Consistent marginals for the spin-1 XY chain

Each site n ∈ ℤ has a spin Sₙ of length 1 (ħ = 1), and

H = Σₙ [−SˣₙSˣₙ₊₁ − 0.25 SʸₙSʸₙ₊₁].

Bound the ground-state energy per site, e, by requiring a cluster's density matrix to look translation invariant.

Gaps and percentages come from the printed, rounded numbers.

On S₁S₂S₃, sharing each term equally among its copies gives

K = −(1/2) (Sˣ₁Sˣ₂ + Sˣ₂Sˣ₃) − (1/8) (Sʸ₁Sʸ₂ + Sʸ₂Sʸ₃),

whose translates add up to H. The sectors of K begin at −1.00778 for even parity of the number of steps down from all spins up and −1.00816 for odd. The lowest is a root of 64λ⁴ − 68λ² + 3. So e ≥ −1.00816 (bounds are verified and rounded outwards). Averaged over translations, the true state has the same reduced density matrix (marginal) on S₁S₂ and S₂S₃, and minimizing ⟨K⟩ under that condition raises the bound to −1.00630. To see what matters, each row below requires one more operator to have the same mean on all its copies in the cluster. Each was picked for its gain and simplicity, from up to 13 tried at that step.

operator | copies' means in the previous optimal density matrix | e ≥ | part of the full gain so far
(Sˣₙ)² | 0.996, 0.992, 0.996 | −1.00631 | 99.5%

The multipliers of these conditions add terms that cancel between translates. Rounded, they give the certificate

K′ = −0.5 Sˣ₁Sˣ₂ − 0.5 Sˣ₂Sˣ₃ − 0.125 Sʸ₁Sʸ₂ − 0.125 Sʸ₂Sʸ₃ + 0.375 (Sˣ₁)² − 0.75 (Sˣ₂)² + 0.375 (Sˣ₃)².

The sectors of K′ begin at −1.005674 for even parity and −1.006301 for odd. So e ≥ −1.00631. The full −1.00630 uses all the conditions, in a separate certificate.

On S₁…S₄, equal shares give −1.00711, and equal marginals on S₁S₂S₃ and S₂S₃S₄ give −1.00539.

operator | copies' means in the previous optimal density matrix | e ≥ | part of the full gain so far
SˣₙSˣₙ₊₁ | 0.994, 0.990, 0.994 | −1.00555 | 91%
(Sᶻₙ)²(Sᶻₙ₊₁)² | 0.239, 0.257, 0.239 | −1.00542 | 98%

Rounded, the multipliers of these conditions give

K″ = −0.015 Sˣ₁Sˣ₂ − 0.97 Sˣ₂Sˣ₃ − 0.015 Sˣ₃Sˣ₄ − 0.085 Sʸ₁Sʸ₂ − 0.08 Sʸ₂Sʸ₃ − 0.085 Sʸ₃Sʸ₄ − 0.005 (Sᶻ₁)²(Sᶻ₂)² + 0.01 (Sᶻ₂)²(Sᶻ₃)² − 0.005 (Sᶻ₃)²(Sᶻ₄)².

The sectors of K″ begin at −1.005433 for even parity and −1.005335 for odd. So e ≥ −1.00544. The last row's −1.00542 uses the multipliers before rounding, and the full −1.00539 uses all the conditions, in separate certificates.

Matrix-product states of bond dimension χ give e ≤ −1.005266 (χ = 2) and −1.005274 (χ = 4 to 32). The best product state found has −1.000000, so the correlation energy is about 0.005274. The table's three lower bounds impose no condition, equal means for the terms of H, and equal marginals. The gap from the third to −1.005274 is given relative to the correlation energy.

cluster | states | no condition | terms of H | marginals | gap | time
S₁S₂ | 9 | −1.031 | −1.031 | −1.031 | 488% | 0.02 s
S₁S₂S₃ | 27 | −1.00816 | −1.00816 | −1.00630 | 19% | 0.03 s
S₁…S₄ | 81 | −1.00711 | −1.00555 | −1.00539 | 2.2% | 0.05 s
S₁…S₅ | 243 | −1.0067 | −1.00538 | −1.005285 | 0.21% | 2 s

Hence −1.005285 ≤ e ≤ −1.005274. The lower bound comes from the marginals on S₁…S₅, by a separate certificate that is not printed. On S₁…S₅, operators outside H close 90% of the gap left at −1.00538.

uncertified mean | optimum on 3 spins | on 5 | trial state
SˣₙSˣₙ₊₁ | 0.992 | 0.995 | 0.995
SʸₙSʸₙ₊₁ | 0.056 | 0.043 | 0.043
(Sˣₙ)² | 0.995 | 0.996 | 0.996

The optimum has entropy under 0.01 bits on S₁S₂S₃ but 1.04 on S₁S₂, a drop that no translation-invariant state can have. On S₁…S₅ the drop is 1.0 bits.

With coefficient g on O = SʸₙSʸₙ₊₁, equal marginals within S₁…S₄ and freshly optimized trial states with χ ≤ 16 give:

g | e ≥ | e ≤ | product state | gap | ⟨O⟩ at the optimum | in the trial state
−0.125 | −1.001313 | −1.001306 | −1.000000 | 0.54% | 0.021 | 0.021
−0.25 | −1.00539 | −1.005274 | −1.000000 | 2.2% | 0.045 | 0.043
−0.375 | −1.01267 | −1.01206 | −1.00000 | 5.1% | 0.073 | 0.066
−0.5 | −1.0242 | −1.0219 | −1.0000 | 11% | 0.112 | 0.093
−0.75 | −1.069 | −1.053 | −1.000 | 30% | 0.266 | 0.167